Closed-form bounds for a benzenoid C₂₄H₁₄ hydrocarbon of six rings in the Hubbard model

The molecule is C₂₄H₁₄, with the SMILES c1ccc2c(c1)cc1ccc3c4ccccc4cc4ccc2c1c43. Its 24 carbons, numbered in that order, have one π orbital each, and the 29 bonds are 1–2–3–4–5–6, 7–8–…–24, 1–6, 4–22, 5–7, 8–23, 11–24, 12–17 and 19–24. The Hamiltonian is H = −t Σ hᵢⱼ + U Σ nᵢ↑nᵢ↓, where hᵢⱼ = Σσ (c†ᵢσ cⱼσ + h.c.) hops along a bond. Here t = 1 and U = 2, so energies are in units of t.

We bracket E₀, the lowest energy of this finite lattice model with 24 π electrons, from the bond graph and its spectrum. Working figures are rounded, while bounds come from interval arithmetic.

Bounds are rounded outwards (lower ones down, upper ones up), and working figures to the nearest. Gaps and percentages come from the printed bounds.

The graph is bipartite, with the 12 atoms 1, 3, 5, 8, 10, 12, 14, 16, 18, 20, 22 and 24 on one sublattice and 12 on the other, so by Lieb's theorem the ground state has spin 0. Its adjacency matrix A has no zero eigenvalues, and the eigenvalues are ±x, where y = x² solves y¹² − 29y¹¹ + 362y¹⁰ − … + 169 = 0. So x = 2.6035, 2.3117, 1.9831, 1.8371, 1.5702, 1.4259, 1.1762, 1.1315, 1, 0.8288, 0.7932 and 0.3027. Dropping the repulsion gives E₀ ≥ −2Σx ≥ −33.928.

At half filling the repulsion equals Σ(nᵢ − 1)². Give each atom all of its repulsion and half of each hop. Its d neighbours act as one orbital with hopping √d/2, so that star's lowest energy is 0.5 − √(0.25 + d). With 14 of degree 2 and 10 of degree 3, E₀ ≥ −14×1.0000 − 10×1.3028 = −27.0280.

Langer and Mattis's bound splits H − 12 by spin, into two copies of Tσ + 0.5Σsᵢ(nᵢσ − ½), where Tσ is one spin's hopping and sᵢ = 2nᵢ,−σ − 1 = ±1 is conserved. With s the diagonal matrix of those signs, each is at least −½tr√(A² + 0.25 − 0.5(As + sA)). Changing sign on one sublattice reverses only the last term, so by concavity it can be dropped:
E₀ ≥ 12 − tr√(A² + 0.25) ≈ 12 − 2(2.6511 + 2.3652 + 2.0452 + 1.9039 + 1.6479 + 1.5110 + 1.2781 + 1.2370 + 1.1180 + 0.9679 + 0.9376 + 0.5845) = −24.4948, and the certified bound is E₀ ≥ −24.495.

Counting closed walks avoids the eigenvalues. From tr A² = 58, Jensen's inequality gives E₀ ≥ 12 − 24√(29/12 + 0.25) ≥ −27.192. The graph has 29 bonds, 44 two-bond paths, 68 three-bond paths, 10 three-armed stars and six 6-cycles, so tr A⁴ = 2×29 + 4×44 = 234 and tr A⁶ = 2×29 + 12×44 + 6×68 + 12×10 + 12×6 = 1186. The Gauss rule with these moments of y = x² has nodes at the roots of 563y² − 3723y + 3508, 1.138 and 5.475, with weights 16.924 and 7.076. It can only overestimate √(y + 0.25), whose fourth derivative is negative, so E₀ ≥ −24.870, which recovers 86% of the 2.697 that Jensen lost.

From above, the free determinant has double occupancy 1/4 on each atom, so E₀ ≤ 12 − 2Σx ≤ −21.927. A self-consistent unrestricted determinant reaches −21.933, with |n↑ − n↓| = 0.24 (7, 18), 0.17 (9, 20), 0.15 (10, 21), 0.13 (6, 16), 0.12 (11, 22), 0.11 (2, 3, 13, 14), 0.10 (1, 8, 15, 19), 0.09 (4, 12) and 0.08 (5, 17, 23, 24) on the atoms in brackets.

The free determinant Φ can also be mixed with Σ(nᵢ↑ − ½)(nᵢ↓ − ½)Φ. Φ's bond orders pᵢⱼ = (sign A)ᵢⱼ are 0.605 (1–2), 0.724 (1–6), 0.713 (2–3), 0.577 (3–4), 0.512 (4–5), 0.496 (4–22), 0.548 (5–6), 0.571 (5–7), 0.625 (7–8), 0.508 (8–9), 0.489 (8–23), 0.762 (9–10), 0.528 (10–11), 0.556 (11–24) and 0.535 (23–24) up to symmetry. Before rounding, they have Σp⁴ = 3.9592 over all pairs and Σp³ = 6.1852 over bonds. By Wick's theorem the new state has norm² v = (24 + 2×3.9592)/16 = 1.9949, and lies (33.9278 + 2×6.1852)/(4v) = 5.8021 above Φ. This two-state mixture has about −21.9278 + 2.90105 − √(2.90105² + 4v), and gives E₀ ≤ −23.075.

With the two-state mixture, −24.495 ≤ E₀ ≤ −23.075, a gap of 6.2% of that state's binding energy from separate atoms. The ground state is also a trial state at any other U′, with energy E₀ + (U′ − 2)D, where D = Σ⟨nᵢ↑nᵢ↓⟩. Langer and Mattis's bound is −31.109 at U′ = 0.5 and −18.624 at U′ = 4, so (−18.624 + 23.075)/2 ≤ D ≤ (−23.075 + 31.109)/1.5. The mean double occupancy D/24 therefore lies between 0.092 and 0.224.